Second-order bounds on the mean square charge of Si in SiCl

SiCl has a bond of 2.08 Å, with z pointing from Si to Cl. Ĥ is the Coulomb Hamiltonian of 11 electrons (20 more are frozen) in 8 orbitals: 7σ² 8σ² 3π⁴ 9σ² 4π¹ of Hartree–Fock (ROHF) in cc-pVTZ, and the 2 virtual combinations closest to the STO-3G space. Its rounded integrals define a finite-basis problem, not the continuum one. Energies are in Eh, with totals counted from E(ROHF) = −748.448 Eh. The spin-averaged Fock levels are 7σ −1.099 (91% on Cl), 8σ −0.632 (51% on Cl), 3π −0.485/−0.482, 9σ −0.429 (67% on Si), 4π −0.107/0.119 and 10σ 0.311 (75% on Si). Percentages are uncertified weights of orbitals on atoms and, below, of vectors in excitations i → a of the ROHF determinant (only the largest are listed).

ψ is the lowest of 252 ²B₁ states (in C₂v), and A is the mean square charge of Si, (n − 4)², where n counts the electrons in its valence atomic orbitals. Operators are projected on these states. Atomic orbitals are the valence STO-3G functions, projected on the active orbitals and Löwdin-orthogonalized. Enclose ⟨A⟩ in ψ with a width quadratic in the error of the trial states φ: Ritz vectors in the Hartree–Fock determinant's Krylov spaces. A sharp floor under the second level may be used. Bounds are rounded outwards. Widths are taken from the printed bounds; other table entries, intermediate steps and diagnostics use unrounded values.

As exceptions, shares of the width and ratios quoted in the text come from the printed numbers. The bound s on the sine of φ's angle to ψ is rounded up.

On the ²B₁ states, verified factorizations give A₋ = 0 ≤ A ≤ A₊ = 16. The second ²B₁ level (90% 3π → 4π), rounded down, is β = 0.248. A verified Cholesky factorization of Ĥ − β plus a rank-one term proves that only ψ lies below it (this step needs the whole matrix, and is not timed below). Let E and a be the means in φ, r = (Ĥ − E)φ, σ = ‖r‖ and f = (A − a)φ. By Temple and Eckart, the sine of φ's angle to ψ is at most s = σ/√(σ² + (β − E)²).

For x ⊥ φ, subtracting [Ĥ, |x⟩⟨φ| − |φ⟩⟨x|] from A leaves ⟨A⟩ unchanged since ψ is an eigenstate (the hypervirial theorem). In φ, the mean becomes a′ = a − 2⟨r, x⟩ and the spread ρ = ‖f − Kx‖, where K is Ĥ − E projected off φ. Splitting ψ along and across φ then puts ⟨A⟩ between a′ ∓ 2sρ + s²(A∓ − a′ ∓ 2σ‖x‖), and solving Kx ≈ f removes the term linear in s.

Krylov 6 has E = −0.0264 and σ = 0.01043, so s = 0.01043/√(0.01043² + 0.2744²) ≈ 0.0380. It has a = 0.5380, ‖f‖ = 0.5527 and ⟨r, f⟩ = 0.000578. On f, K has mean 1.2284 and root mean square 1.3151, so the best multiple is x = (1.2284/1.3151²) f = 0.710 f, with ρ = 0.5527×√(1 − (1.2284/1.3151)²) ≈ 0.197. With x minimizing ρ among m vectors f, Kf, …:
m | ms | ρ | ‖x‖ | a′ | 2sρ | lower | upper
0 | – | 0.553 | 0 | 0.5380 | 0.0420 | 0.49 | 0.61
1 | 0.9 | 0.197 | 0.393 | 0.5371 | 0.0150 | 0.521 | 0.575
2 | 4 | 0.136 | 0.451 | 0.5374 | 0.0103 | 0.526 | 0.571
4 | 7 | 0.0434 | 0.545 | 0.5374 | 0.00330 | 0.533 | 0.564
8 | 11 | 0.00555 | 0.571 | 0.5372 | 0.000422 | 0.536 | 0.560
16 | 14 | 0.000126 | 0.573 | 0.5371 | 9.54×10⁻⁶ | 0.536 | 0.560

At m = 8 the bounds are 0.5372 − 0.000422 − 0.00144×(0.54 + 0.012) and 0.5372 + 0.000422 + 0.00144×(15.46 + 0.012). The two terms in ρ are then 3.5% of the width, against 70% at m = 0. The last x is 19% 3π 9σ → 4π 10σ, 15% 9σ → 10σ and 12% 8σ → 10σ, and its largest contributions to a′ − a are −0.00066 (3π → 4π), 0.00042 (9σ → 10σ) and −0.00030 (7σ 8σ → 10σ²).

Diagonalization gives 0.53714, from which these errors are counted. Each row uses the first m within 15% of its best width, and the last column divides its width by 0.105, the distance from ROHF's 0.642 to the uncertified true 0.537 (A₋ or A₊ marks a bound no better than that):
φ | dimension | σ | s | error of a | of the last a′ | width at m = 0 | m used | lower | upper | relative width
ROHF | 1 | 0.163 | 0.549 | 0.10 | −0.0085 | 6.0 | 1 | A₋ | 5.6 | 53
Krylov 2 | 2 | 0.0768 | 0.274 | 0.0086 | −0.0014 | 1.8 | 2 | 0.4 | 1.8 | 13
Krylov 4 | 4 | 0.0264 | 0.0960 | −0.00093 | −0.00017 | 0.37 | 4 | 0.52 | 0.70 | 1.7
Krylov 6 | 6 | 0.0104 | 0.0380 | 0.00083 | 5.2×10⁻⁷ | 0.12 | 8 | 0.536 | 0.560 | 0.23
Krylov 8 | 8 | 0.00434 | 0.0159 | 0.00018 | 5.9×10⁻⁶ | 0.040 | 8 | 0.5368 | 0.5413 | 0.043
Krylov 12 | 12 | 0.000799 | 0.00292 | 3.9×10⁻⁵ | −1.1×10⁻⁷ | 0.0067 | 16 | 0.53712 | 0.53727 | 0.0014

From Krylov 2 to Krylov 12, s falls 94-fold, the plain width 270-fold and the corrected one 9300-fold. The ROHF value, 0.641527, is first excluded by Krylov 6, and Krylov 12 proves that correlation in this space lowers ⟨A⟩ by 0.10425 to 0.10441.

Changing Si–Cl from 2.08 Å, with new orbitals, Krylov 12 gives:
Si–Cl | ROHF | range | s | m | ρ | a′ | lower | upper
1.80 Å | 0.67 | [0, 16] | 0.0020 | 16 | 8.2×10⁻⁵ | 0.566145 | 0.566142 | 0.566203
2.40 Å | 0.66 | [0, 16] | 0.0062 | 16 | 0.00039 | 0.55010 | 0.55007 | 0.55069
2.80 Å | 0.71 | [0, 16] | 0.011 | 16 | 0.00072 | 0.6004 | 0.6002 | 0.6021
3.30 Å | 0.77 | [0, 16] | 0.016 | 16 | 0.0011 | 0.6768 | 0.6766 | 0.6807

So ⟨A⟩ is lower at 2.08 Å than at any other value shown.